A moment hierarchy for spins 3/2 on a cuboctahedron with capped squares

All 18 sites have spin s = 3/2. H = Σ J Sᵢ·Sⱼ over 48 bonds:
J = 1 on the path 1–2–…–18, 1–6, 1–13, 1–17, 2–4, 2–6, 2–16, 2–17, 3–9, 3–16, 4–6, 4–8, 4–9, 5–7, 5–8, 6–13, 7–11, 7–12, 7–13, 8–10, 8–11, 9–15, 9–16, 10–15, 11–14, 11–15, 12–14, 13–17, 14–17, 14–18, 15–18, 16–18
It has 6.9×10¹⁰ states and 48 site symmetries. Enclose its ground-state energy E₀.

Bounds are rounded outwards (lower ones down, upper ones up). Gaps and percentages come from the printed bounds.

Luttinger–Tisza. As a matrix, J + diag(μ) ⪰ 0 for μ = 2 on {1,3,5,10,12,18} and 3 on {2,4,6,7,8,9,11,13…17}. Then H + ½Σ μSᵢ² is a sum of squares, and E₀ ≥ −½Σ μ s(s+1) = −½(6×2×3.75 + 12×3×3.75) ≥ −90.000. With s² instead, unentangled states have ⟨H⟩ ≥ −54.000.

Or split H into solvable pieces and their symmetry images, and add up the minima. S(A) sums the spins on the sites A:
  0.25 S(1,2,6)² ≥ 0.25×(1/2)×(3/2) = 0.1875 [24 images]
  0.25 S(2,4,6)² ≥ 0.25×(1/2)×(3/2) = 0.1875 [8 images]
Pairs in several pieces get their full J: 2×0.5 = 1 on 1–2, 2–4 (and pairs equivalent by symmetry). Subtract the squares' s(s+1) terms, 24×3.75 = 90. So E₀ ≥ 24×0.1875 + 8×0.1875 − 90 = −84. Luttinger–Tisza's optimum would make 0.25 S(1,2,6)² ≈ 0.00, below its minimum.

From above, couple spins of sizes a and b to c (a ⊗ b → c), step by step. In a coupled state Sᵢ acts as gᵢS(A) (projection theorem), with g = 1 at first. Joining A to B adds the energy K times the product S(A)·S(B), where K = Σ J gᵢgⱼ over the bonds between them:
  Align S(1,4,7,10,14,16) to 9: g = 1/6.
  Align S(2,5,9,11,13,18) to 9: g = 1/6.
  Align S(3,6,8,12,15,17) to 9: g = 1/6.
  S(1,4,7,10,14,16) with S(3,6,8,12,15,17), 9 ⊗ 9 → 9: product (90 − 90 − 90)/2 = −45, K = 16×1×(1/6)×(1/6) = 4/9, energy −20; g scales by 1/2 and 1/2.
  S(1,3,4,6,7,8,10,12,14,15,16,17) with S(2,5,9,11,13,18), 9 ⊗ 9 → 0: product (0 − 90 − 90)/2 = −90, K = 32×1×(1/12)×(1/6) = 4/9, energy −40.
So E₀ ≤ −20 − 40 = −60, with S = 0.

Matrix-product states of spin 0 keeping 10, 30, 100 and 300 multiplets (39 s) certify E₀ ≤ −59.666, −62.771, −64.005 and −64.202. From below, minimize ⟨H⟩ over moments that obey ⟨O†O⟩ ≥ 0 for O in a growing span of operators, and two commutator conditions that any ground state meets. Quadratics are Sᵢ·Sⱼ, Sᵢ×Sⱼ and the symmetric traceless tensors SᵢᵃSⱼᵇ (also with i = j). Gaps are relative to the best trial energy, −64.202:
  the identity and the 18 spins, which is Luttinger–Tisza with the best μ (9 moments, <0.1 s): E₀ ≥ −90.000, gap 40%
  + quadratics on the 48 bonds (122 moments, 0.1 s): E₀ ≥ −67.579, gap 5.3%
  + quadratics on 120 pairs within distance 2 (324 moments, 0.5 s): E₀ ≥ −65.697, gap 2.3%
  + quadratics on all 153 pairs (339 moments, 0.7 s): E₀ ≥ −65.493, gap 2.0%
  + ⟨[H, Sᵢ·Sⱼ×Sₖ]⟩ = 0 (339 moments, 0.5 s): E₀ ≥ −65.490, gap 2.0%
  + ⟨[O†, [H, O]]⟩ ≥ 0 (339 moments, 2 s): E₀ ≥ −65.338, gap 1.8%
  + Sᵢ(Sⱼ·Sₖ) and Sᵢ·Sⱼ×Sₖ on connected sites (3348 moments, 40 s): E₀ ≥ −64.527, gap 0.51%
So −3.5849 ≤ E₀/18 ≤ −3.5667. Entanglement gains at least −54 + 64.202 = 10.202, and the enclosure's width, 0.325, is 3.2% of that.

The quadratics gain 24.507 in reaching −65.493. That bound falls to −68.156 (11% of the gain lost) without Sᵢ·Sⱼ, falls to −81.285 (64% of the gain lost) without Sᵢ×Sⱼ and barely changes without the tensors.

Uncertified mean ⟨Sᵢ·Sⱼ⟩ in the last relaxation (trial state in brackets), for 147 of the 153 pairs:
  distance 1: −1.40 (−1.39) on 24 pairs like 1–2, −1.29 (−1.29) on 24 pairs like 2–4
  distance 2: −1.02 (−1.04) on 12 pairs like 1–3, 2.02 (2.03) on 24 pairs like 1–4, −0.93 (−0.95) on 24 pairs like 2–7, 2.04 (2.05) on 12 pairs like 2–9
  distance 3: −1.02 (−1.02) on 24 pairs like 1–8
  distance 4: 1.93 (1.94) on 3 pairs like 1–10
The pieces' gap of 31% arises as the trial state's unrounded correlations give 0.25 S(1,2,6)² ≈ 0.78 against 0.1875 and 0.25 S(2,4,6)² ≈ 0.88 against 0.1875.

With ⟨H⟩ at most the trial energy, quadratics and commutators certify that in any ground state ⟨Sᵢ·Sⱼ⟩, averaged over the 24 pairs like 2–4, is in [−1.39, −1.14], out of [−3.75, 2.25]. Likewise S(S+1) ≤ 7.4, so the total spin is at most 2.